Ising network of six spins with a uniform cavity mode

With Pauli matrices X, Y, Z, and no cut-off on the quanta, whose energy is the unit,
H = h + a†a + gV(a + a†), g = 0.2,
h = 0.5(X₁ + X₂ + X₃ + X₄ + X₅ + X₆) − 0.25(Z₁Z₂ + Z₂Z₃ + Z₂Z₅ + Z₃Z₄ + Z₃Z₆ + Z₄Z₅ + Z₄Z₆),
V = Z₁ + Z₂ + Z₃ + Z₄ + Z₅ + Z₆.
Enclose the lowest energy E.

Bounds are rounded outwards (lower ones down, upper ones up). Gaps come from the printed numbers.

h has the lowest level −3.263. With |A|² = A†A, dropping |a + gV|² leaves h − 0.04V² ≥ −4.043, where
V² = 6 + 2(Z₁Z₂ + Z₁Z₃ + Z₁Z₄ + Z₁Z₅ + Z₁Z₆ + Z₂Z₃ + Z₂Z₄ + Z₂Z₅ + Z₂Z₆ + Z₃Z₄ + Z₃Z₅ + Z₃Z₆ + Z₄Z₅ + Z₄Z₆ + Z₅Z₆).
The bound ignores the commutators
C = [h, V] = −i(Y₁ + Y₂ + Y₃ + Y₄ + Y₅ + Y₆),
D = [V, C] = −2(X₁ + X₂ + X₃ + X₄ + X₅ + X₆),
C†C = 6 + 2(Y₁Y₂ + Y₁Y₃ + Y₁Y₄ + Y₁Y₅ + Y₁Y₆ + Y₂Y₃ + Y₂Y₄ + Y₂Y₅ + Y₂Y₆ + Y₃Y₄ + Y₃Y₅ + Y₃Y₆ + Y₄Y₅ + Y₄Y₆ + Y₅Y₆).

Eigenstates have ⟨[H, Va]⟩ = ⟨(C − V)a − gV²⟩ = 0. Adding cg times this and its adjoint turns the square into |a + g(1 − c)V − gcC|², and leaves h − g²[(1 + c²)V² − c(1 − c)D + c²C†C]. Its lowest level, a lower bound on E for any c, is at least −4.036 at c = 0.03, −4.032 at 0.05, −4.029 at 0.1, −4.033 at 0.15 and −4.044 at 0.2 (near the best of eleven values tried, 20 ms in all). For c = 0.1 the operator is
h − 0.0404V² + 0.0036D − 0.0004C†C = −0.2448 + 0.4928(X₁ + X₂ + X₃ + X₄ + X₅ + X₆) − 0.0008(Y₁Y₂ + Y₁Y₃ + Y₁Y₄ + Y₁Y₅ + Y₁Y₆ + Y₂Y₃ + Y₂Y₄ + Y₂Y₅ + Y₂Y₆ + Y₃Y₄ + Y₃Y₅ + Y₃Y₆ + Y₄Y₅ + Y₄Y₆ + Y₅Y₆) − 0.3308(Z₁Z₂ + Z₂Z₃ + Z₂Z₅ + Z₃Z₄ + Z₃Z₆ + Z₄Z₅ + Z₄Z₆) − 0.0808(Z₁Z₃ + Z₁Z₄ + Z₁Z₅ + Z₁Z₆ + Z₂Z₄ + Z₂Z₆ + Z₃Z₅ + Z₅Z₆).

The adiabatic bound works with the coordinate q = (a + a†)/2 instead. The zero-point energy of an oscillator of frequency κ gives a†a ≥ (1 − κ²)q² − (1 − κ)/2, and what is left can be minimized at each q. The lowest level of h + 0.4qV is concave in q, so it lies above its chords, and its slope is at most 2.4 in size. At q = 0, ±0.2, …, ±1.4 it is at least −3.264, −3.434, −3.753, −4.119, −4.51, −4.918, −5.339, −5.768. With κ = 0.2 the worst piece is −2.813 − 2.105q + 0.96q² − 0.4, at q ≈ 1.096, so E ≥ −4.367. A finer and wider grid gives −4.366 at κ = 0.2, and a coherent state at q = 1.05 gives E ≤ −3.919.

Ritz gives −3.632 with 1 quantum, −3.819 with 2, −3.944 with 4 and −3.961184 with 8. From below, E ≥ x if every 64×64 pivot Fₙ = h + n − x − (n + 1)g²VFₙ₊₁⁻¹V is positive, where a completed square shows Fₙ ≥ n/2 for large n. With that and Ritz at 19 quanta, E is in [−3.9612132, −3.9612131] (80 ms). Relative to the shift from h's level (≈ 0.698) the gaps are 12% (square), 9.7% (commutator) and 58% (adiabatic).

uncertified means | h | V² | D | C†C
lowest level at c = 0 | −3.03 | 25.40 | 7.32 | 2.90
at c = 0.1 | −3.01 | 25.84 | 7.15 | 3.01
Ritz state, with ⟨a†a⟩ ≈ 0.98 | −2.90 | 27.18 | 6.42 | 4.86

As g varies, with the lower bounds on the left:
g | square | commutator (c) | adiabatic (κ) | E | coherent state
0.05 | −3.298 | −3.296 (0.2) | −3.346 (0.85) | [−3.289, −3.288] | −3.263
0.1 | −3.412 | −3.403 (0.15) | −3.556 (0.6) | [−3.376, −3.375] | −3.278
0.15 | −3.641 | −3.627 (0.15) | −3.883 (0.35) | [−3.572, −3.571] | −3.487
0.2 | −4.043 | −4.029 (0.1) | −4.366 (0.2) | [−3.962, −3.961] | −3.919
0.3 | −5.517 | −5.507 (0.05) | −5.927 (0.1) | [−5.461, −5.460] | −5.446
0.4 | −7.859 | −7.852 (0.03) | −8.301 (0.05) | [−7.819, −7.818] | −7.809